Borromean windows of ABCD and its parts, in Morse wells

Particles move in the three-dimensional continuum at zero total momentum, with H = Σkᵢpᵢ² + gΣxᵢⱼ v(rᵢⱼ), p = −i∇ and v(r) = exp(−2r) − exp(−r). Here k = ħ²/2m is 1/2 for A, 1 for B, 1 for C and 1 for D, and x is 1 for AB, 1 for AC, 0.85 for AD, 1.3 for BC, 0.67 for BD and 1.1 for CD. For ABC, ABD, ACD, BCD and ABCD, numbered as written, bound the critical g above which H has negative spectrum. Which can be bound while none of their parts is?

Bounds are rounded outwards (lower ones down, upper ones up), which can only narrow a proved window. The table's ratios come from the printed bounds, and are also rounded outwards.

Counting nodes at zero energy shows that p² + gv first binds at g₀ ∈ [1.8283, 1.8284]. So a pair binds at g₀(kᵢ + kⱼ)/x, which is in [2.742, 2.743] for AB, [2.742, 2.743] for AC, [3.226, 3.227] for AD, [2.812, 2.813] for BC, [5.457, 5.458] for BD and [3.324, 3.325] for CD.
If the kinetic energy T is at least Σaᵢⱼpᵢⱼ², with each pᵢⱼ conjugate to rᵢⱼ, then H ≥ 0 for g ≤ g₀ min(a/x). The naive shares (kᵢ + kⱼ)/(number of bodies − 1) drop each pair's overall motion, and Hall and Post's (kᵢ + kⱼ)(mᵢ + mⱼ)/Σm do not. Better still, take a simplex with squared edges Dᵢⱼ, put (Dⱼₗ − Dᵢₗ)/2Dᵢⱼ of each spectator's pₗ into pᵢⱼ, match T whenever pᵢ = −pⱼ and the rest vanish, and tune D until a is nearly proportional to x. Shares and their equations are exact rationals, used unrounded, and decimals of a/x are rounded down. In the other direction, a trial state has negative energy above g = ⟨T⟩/⟨−Σxv⟩.

ABC. For AB, AC and BC, the naive a/x = (3/4, 3/4, 10/13) gives 1.371, and Hall and Post's (9/8, 9/8, 10/13) gives 1.406. Edges D₁₂ = 17, D₁₃ = 17 and D₂₃ = 20 give p₁₂ = (p₁ − p₂)/2 + (3/34)p₃, p₁₃ = (p₁ − p₃)/2 + (3/34)p₂ and p₂₃ = (p₂ − p₃)/2. Matching needs
a₁₂ + (49/289) a₁₃ + (1/4) a₂₃ = 3/2
(49/289) a₁₂ + a₁₃ + (1/4) a₂₃ = 3/2
(100/289) a₁₂ + (100/289) a₁₃ + a₂₃ = 2
so T = (289/288) p₁₂² + (289/288) p₁₃² + (47/36) p₂₃². Now a/x ≥ (1.003, 1.003, 1.004), and nothing binds up to 1.833. A Gaussian with ⟨r²⟩ ≈ (18.5, 18.5, 21.3) has ⟨T⟩ ≤ 0.3825 and ⟨Σxv⟩ ≤ −0.1402, so its energy is negative from g = 2.729.

ABD. For AB, AD and BD, the naive a/x = (3/4, 15/17, 1.492) gives 1.371, and Hall and Post's (9/8, 45/34, 1.492) gives 2.056. Edges D₁₂ = 44, D₁₃ = 54 and D₂₃ = 69 give p₁₂ = (p₁ − p₂)/2 + (15/88)p₃, p₁₃ = (p₁ − p₃)/2 + (25/108)p₂ and p₂₃ = (p₂ − p₃)/2 + (5/69)p₁. Matching needs
a₁₂ + 0.0721 a₁₃ + 0.1828 a₂₃ ≈ 1.5
0.1086 a₁₂ + a₁₃ + 0.3277 a₂₃ ≈ 1.5
0.4495 a₁₂ + 0.5351 a₁₃ + a₂₃ ≈ 2
so T ≈ 1.266 p₁₂² + 1.084 p₁₃² + 0.8510 p₂₃². Now a/x ≥ (1.266, 1.274, 1.270), and nothing binds up to 2.314. A Gaussian with ⟨r²⟩ ≈ (17.1, 19.7, 25.4) has ⟨T⟩ ≤ 0.3653 and ⟨Σxv⟩ ≤ −0.1056, so its energy is negative from g = 3.460.

ACD. For AC, AD and CD, the naive a/x = (3/4, 15/17, 10/11) gives 1.371, and Hall and Post's (9/8, 45/34, 10/11) gives 1.662. Edges D₁₂ = 27, D₁₃ = 30 and D₂₃ = 35 give p₁₂ = (p₁ − p₂)/2 + (5/54)p₃, p₁₃ = (p₁ − p₃)/2 + (2/15)p₂ and p₂₃ = (p₂ − p₃)/2 + (3/70)p₁. Matching needs
a₁₂ + 0.1344 a₁₃ + 0.2090 a₂₃ ≈ 1.5
0.1660 a₁₂ + a₁₃ + 0.2947 a₂₃ ≈ 1.5
0.3512 a₁₂ + 0.4011 a₁₃ + a₂₃ ≈ 2
so T ≈ 1.116 p₁₂² + 0.9536 p₁₃² + 1.226 p₂₃². Now a/x ≥ (1.115, 1.121, 1.114), and nothing binds up to 2.036. A Gaussian with ⟨r²⟩ ≈ (17.6, 19.2, 22.1) has ⟨T⟩ ≤ 0.3795 and ⟨Σxv⟩ ≤ −0.1249, so its energy is negative from g = 3.039.

BCD. For BC, BD and CD, the naive a/x = (10/13, 1.492, 10/11) gives 1.406, and Hall and Post's (40/39, 1.990, 40/33) gives 1.875. Edges D₁₂ = 20, D₁₃ = 27 and D₂₃ = 24 give p₁₂ = (p₁ − p₂)/2 − (3/40)p₃, p₁₃ = (p₁ − p₃)/2 + (2/27)p₂ and p₂₃ = (p₂ − p₃)/2 + (7/48)p₁. Matching needs
a₁₂ + 0.1814 a₁₃ + 0.1254 a₂₃ ≈ 2
0.3306 a₁₂ + a₁₃ + 0.4171 a₂₃ ≈ 2
0.1806 a₁₂ + 0.3296 a₁₃ + a₂₃ ≈ 2
so T ≈ 1.667 p₁₂² + 0.8583 p₁₃² + 1.416 p₂₃². Now a/x ≥ (1.282, 1.281, 1.287), and nothing binds up to 2.342. A Gaussian with ⟨r²⟩ ≈ (17.7, 22.9, 20.2) has ⟨T⟩ ≤ 0.4537 and ⟨Σxv⟩ ≤ −0.1300, so its energy is negative from g = 3.490.

ABCD. For AB, AC, AD, BC, BD and CD, the naive a/x = (1/2, 1/2, 10/17, 20/39, 0.9950, 20/33) gives 0.914, and Hall and Post's (9/10, 9/10, 18/17, 8/13, 1.194, 8/11) gives 1.125. Edges D₁₂ = 109, D₁₃ = 103, D₁₄ = 128, D₂₃ = 127, D₂₄ = 160 and D₃₄ = 147 give p₁₂ = (p₁ − p₂)/2 + (12/109)p₃ + (16/109)p₄, p₁₃ = (p₁ − p₃)/2 + (9/103)p₂ + (19/206)p₄, p₁₄ = (p₁ − p₄)/2 + (51/256)p₂ + (11/64)p₃, p₂₃ = (p₂ − p₃)/2 − (3/127)p₁ − (13/254)p₄, p₂₄ = (p₂ − p₄)/2 + (19/320)p₁ + (1/16)p₃ and p₃₄ = (p₃ − p₄)/2 + (25/294)p₁ + (11/98)p₂. Matching needs
a₁₂ + 0.1703 a₁₃ + 0.0905 a₁₄ + 0.2742 a₂₃ + 0.1942 a₂₄ + 0.00074 a₃₄ ≈ 1.5
0.1520 a₁₂ + a₁₃ + 0.1077 a₁₄ + 0.2269 a₂₃ + (9.8×10⁻⁶) a₂₄ + 0.1722 a₃₄ ≈ 1.5
0.1248 a₁₂ + 0.1663 a₁₃ + a₁₄ + 0.00076 a₂₃ + 0.3129 a₂₄ + 0.3423 a₃₄ ≈ 1.5
0.3722 a₁₂ + 0.3450 a₁₃ + 0.00075 a₁₄ + a₂₃ + 0.1914 a₂₄ + 0.1504 a₃₄ ≈ 2
0.4183 a₁₂ + (2.4×10⁻⁵) a₁₃ + 0.4889 a₁₄ + 0.3038 a₂₃ + a₂₄ + 0.3748 a₃₄ ≈ 2
0.0013 a₁₂ + 0.3507 a₁₃ + 0.4514 a₁₄ + 0.2014 a₂₃ + 0.3164 a₂₄ + a₃₄ ≈ 2
so T ≈ 0.8634 p₁₂² + 0.8704 p₁₃² + 0.7404 p₁₄² + 1.124 p₂₃² + 0.5793 p₂₄² + 0.9496 p₃₄². Now a/x ≥ (0.8634, 0.8703, 0.8710, 0.8646, 0.8646, 0.8632), and nothing binds up to 1.578. A Gaussian with ⟨r²⟩ ≈ (17.4, 16.6, 19.7, 20.0, 24.5, 22.5) has ⟨T⟩ ≤ 0.5882 and ⟨Σxv⟩ ≤ −0.2495, so its energy is negative from g = 2.358.

Sums of correlated Gaussians (their number and time in brackets) give upper bounds. The last column is the critical g relative to the g at which one of the cluster's pairs first binds, so it is at most 1.
cluster | critical g ≥ | ≤, small basis | ≤, large basis | ratio
ABC | 1.833 | 2.231 (8, 0.2 s) | 2.196 (32, 1.3 s) | [0.668, 0.801]
ABD | 2.314 | 2.770 (8, 0.2 s) | 2.713 (32, 1.3 s) | [0.843, 0.990]
ACD | 2.036 | 2.471 (8, 0.2 s) | 2.438 (32, 1.4 s) | [0.742, 0.890]
BCD | 2.342 | 2.800 (8, 0.2 s) | 2.751 (32, 1.2 s) | [0.832, 0.979]
ABCD | 1.578 | 2.039 (10, 0.3 s) | 2.003 (48, 5.4 s) | [0.575, 0.731]
ABC is bound with no bound part for 2.196 < g ≤ 2.742. ABD is bound with no bound part for 2.713 < g ≤ 2.742. ACD is bound with no bound part for 2.438 < g ≤ 2.742. BCD is bound with no bound part for 2.751 < g ≤ 2.812. ABCD has negative spectrum before any pair does, but ABC is only excluded up to 1.833, so which of them binds first is undecided.